Delsarte–Yudin bounds for 30 quaternionic lines on ℍP³ with the long-range repulsion −√r

N = 30 lines in quaternionic 4-space act as classical particles. Unit vectors x and y have the distance r = √(1 − |⟨x,y⟩|²). The energy E sums −√r over all 435 pairs, and E₀ is its minimum.

Bounds are rounded outwards (lower ones down, upper ones up). Gaps come from the printed bounds.

With t = |⟨x,y⟩|², a pair has f(t) = −(1 − t)^(1/4). The zonal polynomials of ℍP³ are P₁ = (4t − 1)/3, P₂ = (15t² − 9t + 1)/7, P₃ = (55t³ − 55t² + 15t − 1)/14, P₄ = (1001t⁴ − 1430t³ + 660t² − 110t + 5)/126, … By the addition theorem, each structure factor S_k = 1 + (1/15) Σ_pairs P_k(t) is a sum of squares. For h = Σ c_k P_k,
E = 450 c₀ − 15 h(1) + Σ_pairs (f − h) + 15 Σ_(k≥1) c_k S_k,
so E₀ ≥ 450 c₀ − 15 h(1) if h ≤ f and c₁, c₂, … ≥ 0.

Where should h touch f? The uniform moments are ⟨t^j⟩ = 1/4, 1/12, 1/30, … If S₁ to S_m vanished, a particle's 29 partners would have Σ t^j = 30⟨t^j⟩ − 1 = 13/2, 3/2, 0, … up to j = m. Rule m, the Gauss or Radau quadrature for these sums, puts w partners at each root t of a polynomial. As f's derivatives are nonnegative, its Hermite interpolant there is an h ≤ f. Each has c_k ≥ 0, and proves E₀ ≥ 15 Σ w f. The last column is the rule's own 1 + Σ w P_(m+1)(t), which no real configuration can make negative. All entries are calculated from the unrounded t and w.
m | polynomial | t (w) | f(t) | lower bound | S_(m+1)
1 | 58t − 13 | 0.224 (29) | −0.9385 | −408.2587 | −0.092
2 | t(13t − 3) | 0 (0.83), 3/13 (28.17) | −1.000, −0.9365 | −408.1771 | 1.4
At m = 3, 5t² + 39t − 9 has a root outside (0, 1). Rule 2 has S₄ = 1.0, S₅ = 0.89, S₆ = 1.1, S₇ = 0.99, S₈ = 0.99, and nothing negative up to k = 14, so by duality those degrees add nothing.

For an explicit h of degree 2, round the nodes to 0, 0.23, 0.23 (doubled where h is tangent). Calculated unrounded and shown to 6 decimals, f's divided differences are
order 0: −1, −0.936748, −0.936748
order 1: 0.27501, 0.304139
order 2: 0.126649
h = −1 + 0.27501t + 0.126649t(t − 0.23)
= −1 + 0.24588t + 0.126649t²
= −0.927976 + 0.241402 P₁ + 0.059103 P₂.
Here f − h = t(t − 0.23)² f⁽³⁾(ξ)/6 ≥ 0, h(1) = −0.627471 and E₀ ≥ −408.178.

The best of 1000 numerical descents has, numerically, 30 inequivalent sites, with t from 0.146 to 0.269. Its verified energy gives −408.1771 ≤ E₀ ≤ −408.1656. Random positions average −403.200, so the correlation energy (the amount that the upper bound saves) is 4.966. Relative to the correlation energy, the gap is 1.9% at degree 1 and 0.23% at 2.

Of the remaining gap of 0.0115, Σ (f − h) supplies 96.8% (all shares are uncertified, and from unrounded values). Here the trial's pairs are assigned to the relaxed optimum's nearest shell in t:
r | partners, relaxed | partners, trial | share of gap
0.877 | 28.2 | 29 | 96.8%
1.000 | 0.83 | 0 | 0%
The S_k supply 3.2%. Forbidding P_k at degree 2 adds the last column to the relative gap. A 0 means zero within the solvers' tolerance.
k | c_k | relaxed S_k | trial S_k | share of gap | loss
1 | 0.241 | 0 | 7.1×10⁻⁷ | under 0.1% | 540%
2 | 0.0592 | 0 | 0.00041 | 3.2% | 1.6%

No slack term can exceed the gap, so a ground state has every r ≥ 0.63 (by interval bounds on the last f − h; the trial's least is 0.855) and S₁ ≤ 0.0115/(15c₁) ≤ 0.0032.